Counting the bound states of the well 1/(1 + r²)^(5/2)

In the continuum in three dimensions, H = −∇² + V(r) (ħ = 1, mass ½), with V(r) = −200/(1 + r²)^(5/2). For E = 0, −30 and −80, limit the number N(ℓ) of levels below E with angular momentum ℓ, and the total Σ(2ℓ + 1)N(ℓ).

Limits and their constants are rounded outwards to the digits shown (lower ones down, upper ones up), before being turned into whole counts. The tables' limits and the percentages come from the printed numbers.

In t = ln r, N(ℓ) counts the levels of −d²/dt² − q below −λ², where λ = ℓ + ½ and q = r²(E − V). At E = 0, q = 200r²/(1 + r²)^(5/2), which peaks at r ≈ 0.82. As q ≤ 37.19 ≤ 6.5², only ℓ ≤ 5 can count (Hardy). Each nodal interval needs its own share of ∫q₊^p dt, where q₊ = max(q, 0) (Bargmann for p = 1, otherwise Glaser–Martin–Grosse–Thirring):
∫q₊ dt = 200/3 ≈ 66.667, times 1/2, gives N ≤ 33.34/λ
∫q₊² dt = 5000/3 ≈ 1666.7, times 3/16, gives N ≤ 312.5/λ³
∫q₊⁴ dt = 100000000/63 ≈ 1587300, times 945/8192, gives N ≤ 183200/λ⁷
∫√q₊ dt ≈ 16.944, times 2/π, gives N ≤ 10.79, as V is monotonic (Calogero–Cohn)
Solvable wells in t, with y ∝ r^b, give both limits. Pöschl and Teller's c + Ay/(1 + y)² has ⌈(√(A + b²/4) − 2√(λ² − c))/b − ½⌉ levels. A negative count means none. Interval arithmetic proves:
(a) Aimed at ℓ = 4, y = (r/0.82)² allows q ≥ −9 + 184y/(1 + y)², so N ≥ ⌈6.300 − √(λ² + 9)⌉.
(b) Aimed at ℓ = 0, y = (r/0.79)^(5/2) allows q ≥ −0.08 + 148y/(1 + y)², so N ≥ ⌈4.391 − 4√(λ² + 0.08)/5⌉.
(c) Aimed at ℓ = 4, y = (r/0.79)^(5/2) allows q ≤ 4.88 + 136y/(1 + y)², so N ≤ ⌈4.192 − 4√(λ² − 4.88)/5⌉ for λ² > 4.88.
(d) Aimed at ℓ = 0, y = (r/0.78)² allows q ≤ 152y/(1 + y)², so N ≤ ⌈5.685 − λ⌉.
The table has the three integral limits that depend on λ, which are to be rounded down, and the lettered ones, which are to be rounded up. Then come the range that all the limits prove, Calogero and Cohn's included, and the true N from a validated node count.
ℓ | p=1 | p=2 | p=4 | (a) | (b) | (c) | (d) | proved | N
0 | 66.7 | 2500 | 23500000 | 3.25 | 3.93 | none | 5.19 | 4–6 | 5
1 | 22.3 | 92.6 | 10800 | 2.94 | 3.16 | none | 4.19 | 4–5 | 4
2 | 13.4 | 20.0 | 301 | 2.39 | 2.37 | 3.26 | 3.19 | 3–4 | 3
3 | 9.53 | 7.29 | 28.5 | 1.69 | 1.58 | 2.03 | 2.19 | 2–3 | 2
4 | 7.41 | 3.43 | 4.91 | 0.89 | 0.78 | 1.06 | 1.19 | 1–2 | 1
5 | 6.07 | 1.88 | 1.21 | 0.03 | −0.02 | 0.17 | 0.19 | 1 | 1
The total, 66, is bracketed by 4 + 12 + 15 + 14 + 9 + 11 = 65 and 6 + 15 + 20 + 21 + 18 + 11 = 91. For ℓ ≤ 5, Bargmann alone allows 389, and all the integrals 177. Numerically, as λ rises from ½, N drops at λ ≈ 1.08390, 2.22938, 3.35624, 4.46959 and 5.57254. These have Σλ ≈ 16.71165 and Σλ³ ≈ 312.4948, which are 50% and 99.998% of their Lieb–Thirring limits, 33.34 and 312.5.

At E = −30, q = 200r²/(1 + r²)^(5/2) − 30r², which peaks at r ≈ 0.61 and vanishes at 1.07. As q ≤ 22.59 ≤ 5.5², only ℓ ≤ 4 can count. The integrals are about 28.271, 442.53, 158670 and 8.8777, so N ≤ 14.14/λ, 82.98/λ³, 18310/λ⁷ and 5.66.
Morse's c + A(2y − y²) has ⌈(√A − √(λ² − c))/|b| − ½⌉ levels.
(a) Aimed at ℓ = 3, y = (r/0.61)^(5/4) allows q ≥ −8.56 + 31(2y − y²), so N ≥ ⌈3.954 − 4√(λ² + 8.56)/5⌉.
(b) Aimed at ℓ = 0, y = (r/0.64)^(3/2) allows q ≥ −1.13 + 22(2y − y²), so N ≥ ⌈2.626 − 2√(λ² + 1.13)/3⌉.
(c) Aimed at ℓ = 3, y = (r/0.57)⁴ allows q ≤ 7.39 + 68y/(1 + y)², so N ≤ ⌈1.622 − √(λ² − 7.39)/2⌉ for λ² > 7.39.
(d) Aimed at ℓ = 0, y = (r/0.5)^(5/2) allows q ≤ 0.1 + 104y/(1 + y)², so N ≤ ⌈3.610 − 4√(λ² − 0.1)/5⌉.
ℓ | p=1 | p=2 | p=4 | (a) | (b) | (c) | (d) | proved | N
0 | 28.3 | 664 | 2350000 | 1.57 | 1.84 | none | 3.31 | 2–4 | 3
1 | 9.43 | 24.6 | 1080 | 1.32 | 1.40 | none | 2.44 | 2–3 | 2
2 | 5.66 | 5.32 | 29.9992 | 0.87 | 0.81 | none | 1.63 | 1–2 | 1
3 | 4.04 | 1.94 | 2.85 | 0.30 | 0.18 | 0.52 | 0.83 | 1 | 1
4 | 3.15 | 0.92 | 0.50 | −0.34 | −0.46 | −0.17 | 0.02 | 0 | 0
The total, 21, is bracketed by 2 + 6 + 5 + 7 = 20 and 4 + 9 + 10 + 7 = 30.

At E = −80, q = 40r²(5/(1 + r²)^(5/2) − 2), which peaks at r ≈ 0.43 and vanishes at 0.665. As q ≤ 9.41 ≤ 3.5², only ℓ ≤ 2 can count. The integrals are about 10.487, 67.108, 4125.2 and 5.2328, so N ≤ 5.244/λ, 12.59/λ³, 475.9/λ⁷ and 3.34.
(a) Aimed at ℓ = 0, y = (r/0.43)² allows q ≥ 9.3(2y − y²), so N ≥ ⌈1.024 − λ/2⌉.
(b) Aimed at ℓ = 2, y = (r/0.41)⁴ allows q ≤ 2.85 + 27.2y/(1 + y)², so N ≤ ⌈0.897 − √(λ² − 2.85)/2⌉ for λ² > 2.85.
(c) Aimed at ℓ = 0, y = (r/0.34)³ allows q ≤ 0.17 + 48y/(1 + y)², so N ≤ ⌈1.863 − 2√(λ² − 0.17)/3⌉.
ℓ | p=1 | p=2 | p=4 | (a) | (b) | (c) | proved | N
0 | 10.5 | 101 | 61000 | 0.77 | none | 1.68 | 1–2 | 1
1 | 3.50 | 3.74 | 27.9 | 0.27 | none | 0.91 | 1 | 1
2 | 2.10 | 0.81 | 0.78 | −0.23 | −0.02 | 0.22 | 0 | 0
The total, 4, is bracketed by 1 + 3 = 4 and 2 + 3 = 5.